TM gap above band 4 of a centred rectangular photonic crystal of round rods, with plane group cm

Light in the plane of an infinite crystal obeys −∇²E = (2πν)² εE, for the field perpendicular to the plane, where ν is 1 over the vacuum wavelength. The cell is spanned by perpendicular vectors of lengths 1 and 1.5, with the extra translation (1/2, 1/2). With centres in fractional coordinates, ε = 12 in a disc of radius 0.05 centred at (0, 0); ε = 12 in discs of radius 0.07 centred at (0.2, 0.8) and (0.3, 0.3); and ε = 2 elsewhere. Bound max ν₄(k) and min ν₅(k) over the Brillouin zone.

Bounds, including that on |k|, are rounded outwards (lower ones down, upper ones up). So are the percentages that bound gap/midgap, which come from the printed bounds on ν.

Wave vectors are listed in the reciprocal basis, so exp(2πi G·r) is periodic for integers G = (h, j) with h + j even, and |G|² = h² + (4/9)j². The discs fill f = 2×π×0.05²/1.5 ≈ 0.01047 and 4×π×0.07²/1.5 ≈ 0.04105 of the cell. So ε has mean 2.515 and Fourier coefficients 10 × Σ f F S, where F = 2J₁(x)/x at x = 2π|G| × radius, and S is the mean of exp(−2πi G·r) over the centres. These are the first few, with each entry calculated from unrounded values:

G | G² | x | F | S | coefficient
(1, 1) | 13/9 | 0.38, 0.53 | 0.982, 0.965 | 1, 0.095 + 0.294i | 0.141 + 0.116i
(0, 2) | 16/9 | 0.42, 0.59 | 0.978, 0.958 | 1, −0.809 + 0.588i | −0.216 + 0.231i
(2, 0) | 4 | 0.63, 0.88 | 0.951, 0.906 | 1, −0.809 | −0.201
(1, 3) | 5 | 0.70, 0.98 | 0.940, 0.884 | 1, −0.25 − 0.182i | 0.008 − 0.066i
(2, 2) | 52/9 | 0.76, 1.06 | 0.930, 0.867 | 1, 0.655 − 0.476i | 0.330 − 0.169i
(0, 4) | 64/9 | 0.84, 1.17 | 0.915, 0.838 | 1, 0.309 − 0.951i | 0.202 − 0.327i
(3, 1) | 85/9 | 0.97, 1.35 | 0.888, 0.788 | 1, −0.25 − 0.769i | 0.012 − 0.249i

Write [g] for a function's matrix in the kept plane waves. Ritz's method, with [ε], gives upper bounds. By Cauchy–Schwarz, multiplication by a positive g is at least the operator that is [1/g]⁻¹ on those waves and 0 on the rest. Apply that to g = c − ε, with a constant c > 12. The omitted waves then decouple and see ε = c. So replacing [ε] by c − [1/g]⁻¹ gives lower bounds, so long as each omitted wave has |k + G|² ≥ cν².

Symmetry and time reversal leave 1/4 of the zone, a quadrilateral with corners Γ = (0, 0), (0, 1), (13/18, 0) and (5/18, 1). There |k| ≤ 0.7223, so c = (least omitted |G| − 0.7223)²/1², rounded down, serves up to ν = 1. Where a coarse search puts the edges:

waves | next G² | c | ν₄ at Γ | ν₅ at about (0.069, 0.250) | time
17 | 64/9 | 3.78 | ≤ 0.774, no lower bound | ≤ 0.841, no lower bound | 5 ms
43 | 20 | 14 | [0.704, 0.761] | [0.790, 0.837] | 13 ms
133 | 541/9 | 49.4 | [0.7518, 0.7560] | [0.8316, 0.8341] | 83 ms
347 | 149 | 131 | [0.75456, 0.75542] | [0.83314, 0.83359] | 0.9 s

With 347 waves, the symmetry points and corners have:

k | vacuum ν² | ν₄ | ν₅
Γ | 0, 13/9 (×4) | [0.754, 0.756] | [0.839, 0.840]
(1/2, 1/2) | 13/36 (×2), 5/4 (×2), 85/36 (×2) | [0.698, 0.700] | [0.883, 0.885]
(0, 1) | 4/9 (×2), 1 (×2), 25/9 (×4) | [0.660, 0.662] | [0.934, 0.936]
(13/18, 0) | 0.52 (×3), 1.63, 2.30 (×2) | [0.730, 0.732] | [0.919, 0.921]

The quadratic form is convex in k. So on a triangle, the top Ritz value in the centre's four lowest states is greatest at a corner, and bounds ν₄ from above. Five triangles give ν₄ ≤ 0.8342:

corners | its ν there
Γ, (0, 1), (5/36, 1/2) | 0.8342, 0.6687, 0.7252
Γ, (1/2, 1/2), (5/36, 1/2) | 0.8161, 0.7220, 0.7472
Γ, (13/18, 0), (1/2, 1/2) | 0.8169, 0.8023, 0.7245
(5/36, 1/2), (0, 1), (5/18, 1) | 0.7249, 0.6733, 0.7455
(5/36, 1/2), (1/2, 1/2), (5/18, 1) | 0.7325, 0.7460, 0.7592

For ν₅, take the lower-bound form, replace it by its tangent in k at the centre, and add a large penalty, of rank four, on its own four lowest states there. The least eigenvalue is then at most ν₅², and concave in k, so it's least at a corner. Five triangles give ν₅ ≥ 0.7283, as the worst cell keeps the better bound that the same test gave on a larger cell, from which it was cut:

corners | its ν there | bound kept from a larger cell
Γ, (0, 1), (5/36, 1/2) | 0.7564, 0.9041, 0.8498 | –
Γ, (1/2, 1/2), (5/36, 1/2) | 0.7607, 0.8518, 0.8272 | –
Γ, (13/18, 0), (1/2, 1/2) | 0.7194, 0.8612, 0.8569 | 0.7283 on Γ, (13/18, 0), (5/18, 1)
(5/36, 1/2), (0, 1), (5/18, 1) | 0.8389, 0.9260, 0.9091 | –
(5/36, 1/2), (1/2, 1/2), (5/18, 1) | 0.8371, 0.8443, 0.9024 | –

Now bisect the worst cell repeatedly, each half keeping its parent's bound if that is better.

triangles | max ν₄ ≤ | min ν₅ ≥ | gap/midgap ≥ | time
2 + 2 | 0.8633 | 0.7205 | not proved | 0.99 s
5 + 5 | 0.8342 | 0.7283 | not proved | 3.2 s
20 + 20 | 0.7665 | 0.8227 | 7.0% | 11 s
80 + 80 | 0.7563 | 0.8277 | 9.0% | 37 s
80 + 240 | 0.7563 | 0.8278 | 9.0% | 110 s

So 0.7563 < ν < 0.8278 has no TM mode. Conversely ν₄ ≥ 0.7552 at (0, 1/8) and ν₅ ≤ 0.8285 at (1/9, 5/32), which encloses both edges and limits the ratio to 9.3%. Before rounding, the cutoff's uncertainty in those two levels makes up 84% of the enclosures' combined width. Those two Ritz states hold 29% and 10% of their electric energy where ε = 12.

TE modes fill this gap: band 4 runs from below 0.691 at (0, 1) to above 0.856 at (13/18, 0).

With 149 waves and other sizes:

radius | max ν₄ | min ν₅
0.035, 0.055 | [0.805, 0.818] | [0.841, 0.846]
0.045, 0.065 | [0.762, 0.772] | [0.831, 0.836]
0.055, 0.075 | [0.738, 0.745] | [0.817, 0.823]
0.065, 0.085 | [0.717, 0.723] | [0.800, 0.806]

Raising ε anywhere lowers every frequency, so 0.772 < ν < 0.817 stays free of TM modes even if each radius errs independently by up to 0.005.